Error bounds on the dipole moment μ_z of the fluorenone radical anion

The fluorenone radical anion, C₁₃H₈O⁻, has the SMILES O=C1c2ccccc2-c2ccccc12 when neutral, whose order numbers its heavy atoms. It is held planar, with these (y, z) in Å and their images under y → −y: O1 (0, −3.09), C2 (0, −1.83), C3 (−1.16, −0.93), C4 (−2.53, −1.23), C5 (−3.46, −0.20), C6 (−3.04, 1.15), C7 (−1.67, 1.47), C8 (−0.73, 0.44). Hydrogens lie on the outer bisectors, with C–H = 1.09 Å. Ĥ is the Coulomb Hamiltonian of 15 π electrons (80 more are frozen) in 10 orbitals: π₁² π₂² π₃² π₄² π₅² π₆² π₇² π₈¹ of Hartree–Fock (ROHF) in 6-31G, and the lowest 2 of the 6 virtual π combinations closest to the STO-3G space. Its rounded integrals define a finite-basis problem, not the continuum one. Energies are in mEh, with totals counted from E(ROHF) = −571.604 Eh. The spin-averaged Fock levels are π₁ −403 (13% each on C8 and C9), π₂ −343, π₃ −315 (36% on O1), π₄ −241 (17% each on C12 and C5), π₅ −193, π₆ −187 (17% on O1), π₇ −136, π₈ 103 (31% on O1), π₉ 336 (16% each on C10 and C7) and π₁₀ 368. Percentages are uncertified weights of orbitals on atoms and, below, of vectors in excitations i → a of the ROHF determinant (only the largest are listed).

ψ is the lowest of 1660 ²B₁ states (in C₂v), and A is the dipole moment μ_z, Σqz over all charges q, about the centre of nuclear charge (in D). Operators are projected on these states. Atomic orbitals are the valence STO-3G functions, projected on all valence π orbitals, inactive ones included, and Löwdin-orthogonalized. Enclose ⟨A⟩ in ψ from the means E, a and standard deviations σ, Δ of Ĥ, A in trial states φ: configuration interaction truncated by excitation rank. A sharp floor under the second level may be used. Bounds are rounded outwards. Widths are taken from the printed bounds; other table entries, intermediate steps and diagnostics use unrounded values.

As an exception, ratios quoted in the text come from the printed numbers. Bounds on sin θ and the margin after ± are rounded up, and the worst-case cos θ down.

The one-electron matrix of A has the rounded eigenvalues −7.85, −7.19, −5.37, −3.41, −2.31, 1.58, 3.24, 3.94, 5.46, 13.1, and the frozen electrons add 0.09. Filling the unrounded ones from either end with 8 up spins and 7 down spins gives A₋ = −38.6 ≤ A ≤ A₊ = 38. Shell by shell, ROHF gives 0.094 (frozen electrons) + 2×0.879 (π₁) − 2×2.026 (π₂) + 2×5.074 (π₃) − 2×1.118 (π₄) − 2×1.911 (π₅) + 2×0.618 (π₆) − 2×1.500 (π₇) + 5.415 (π₈) ≈ 5.54. The determinant's Δ² = 2×3.51² (π₇ → π₁₀) + 3.98² (π₆ → π₈) + 2×2.63² (π₆ → π₉) + 2.74² (π₄ → π₈) + 2×1.69² (π₄ → π₉) + 1.85² (π₃ → π₈) + … ≈ 8.80², and its σ² = 157² is 7.3% π₆ π₇ → π₉ π₁₀, 6.7% π₄ π₅ → π₉ π₁₀ and 5.8% π₅² → π₁₀². The second ²B₁ level (81% π₈ → π₉), rounded down, is β = 126. A verified Cholesky factorization of Ĥ − β plus a rank-one term proves that only ψ lies below it (this step needs the whole matrix, and is not timed below).

Write ψ = φ cos θ + χ sin θ, with χ ⊥ φ. Any admixture of levels above β adds to the spread of φ's energy, so (Temple, Eckart) tan θ ≤ σ/(β − E), which for CISD is 35.50/(126 + 28.8): at worst, sin θ = 0.2236 and cos θ = 0.9746. If B ⪰ 0 has mean b in φ, Cauchy–Schwarz gives ⟨B⟩ ≥ ⟨ψ|B|φ⟩²/b ≥ (b cos θ − Δ sin θ)²/b for a positive bracket (Weinhold). Here a = 5.61 and Δ = 8.049. For B = A + 38.6 the bracket is 44.21×0.9746 − 8.049×0.2236 = 41.29, so ⟨A⟩ ≥ −38.6 + 41.29²/44.21 ≈ −0.1. For B = 38 − A the bracket is 32.39×0.9746 − 8.049×0.2236 = 29.77, so ⟨A⟩ ≤ 38 − 29.77²/32.39 ≈ 10.7. Without Δ, the bound a ± (A₊ − A₋) sin θ = 5.61 ± 17.2 is 3.2 times as wide.

The same steps for each trial state, with the milliseconds taken to find it, give:
φ | dimension | ms | E | σ | a | Δ | sin θ ≤ | lower | upper
ROHF | 1 | <0.1 | 0.0 | 157 | 5.54 | 8.80 | 0.781 | −28.9 | 32.5
CIS | 20 | 0.2 | −1.5 | 154 | 5.53 | 8.71 | 0.771 | −28.3 | 32.0
CISD | 193 | 2 | −28.8 | 35.5 | 5.61 | 8.05 | 0.224 | −0.1 | 10.7
CISDT | 744 | 34 | −29.3 | 24.1 | 5.62 | 8.01 | 0.154 | 2.1 | 8.8
CISDTQ | 1412 | 220 | −29.7 | 2.16 | 5.63 | 8.00 | 0.0139 | 5.39 | 5.86

Every interval contains the ROHF value, 5.5399, so the direction of the correlation shift is not decided. ⟨A⟩ is positive, as CISDT is the first to prove. The width at CISDTQ is 5.2 times 0.0899, the distance from ROHF's 5.5399 to the uncertified true 5.6298.

Diagonalization (uncertified) gives E₀ = −29.69 and ⟨A⟩ = 5.630, and locates the slack. For some of the trial states, the table compares the bound on sin θ that an exact E₀ would allow with the true value, and then shows what the error χ is made of and how much it changes ⟨A⟩:
φ | E − E₀ | Eckart's √((E − E₀)/(β − E₀)) | true sin θ | χ | cosine of χ and (A − a)φ | linear term, sin 2θ ⟨χ, Aφ⟩ | ⟨A⟩ − a
CISD | 0.88 | 0.076 | 0.027 | 60% triples | 0.035 | 0.015 | 0.016
CISDT | 0.36 | 0.049 | 0.016 | 96% quadruples | 0.016 | 0.0041 | 0.0048
CISDTQ | 0.0024 | 0.0040 | 0.0011 | 98% 5-fold excitations | 0.016 | 0.00029 | 0.00029

At CISDT, the bound on sin θ is 9.6 times the truth: it allows for an error only 156 above E₀, while the root-mean-square excitation is 1540. For CISDT, (A − a)φ is 94% singles and χ mainly quadruples, and taking the two as parallel overstates the linear term 62-fold.

With CISDTQ's sin θ ≤ 0.0139, other observables are bounded too:
observable | range | ROHF | a | Δ | lower | upper
spin population of C8, n↑ − n↓ on that atom for the largest S_z, averaged over its C₂v images | [−0.64, 0.64] | 0.064 | 0.077 | 0.218 | 0.071 | 0.084
C7–C8 π bond order, ½(u†v + v†u) summed over spin, for their atomic p_x orbitals u and v, averaged over its C₂v images | [−0.46, 0.92] | 0.631 | 0.623 | 0.207 | 0.616 | 0.629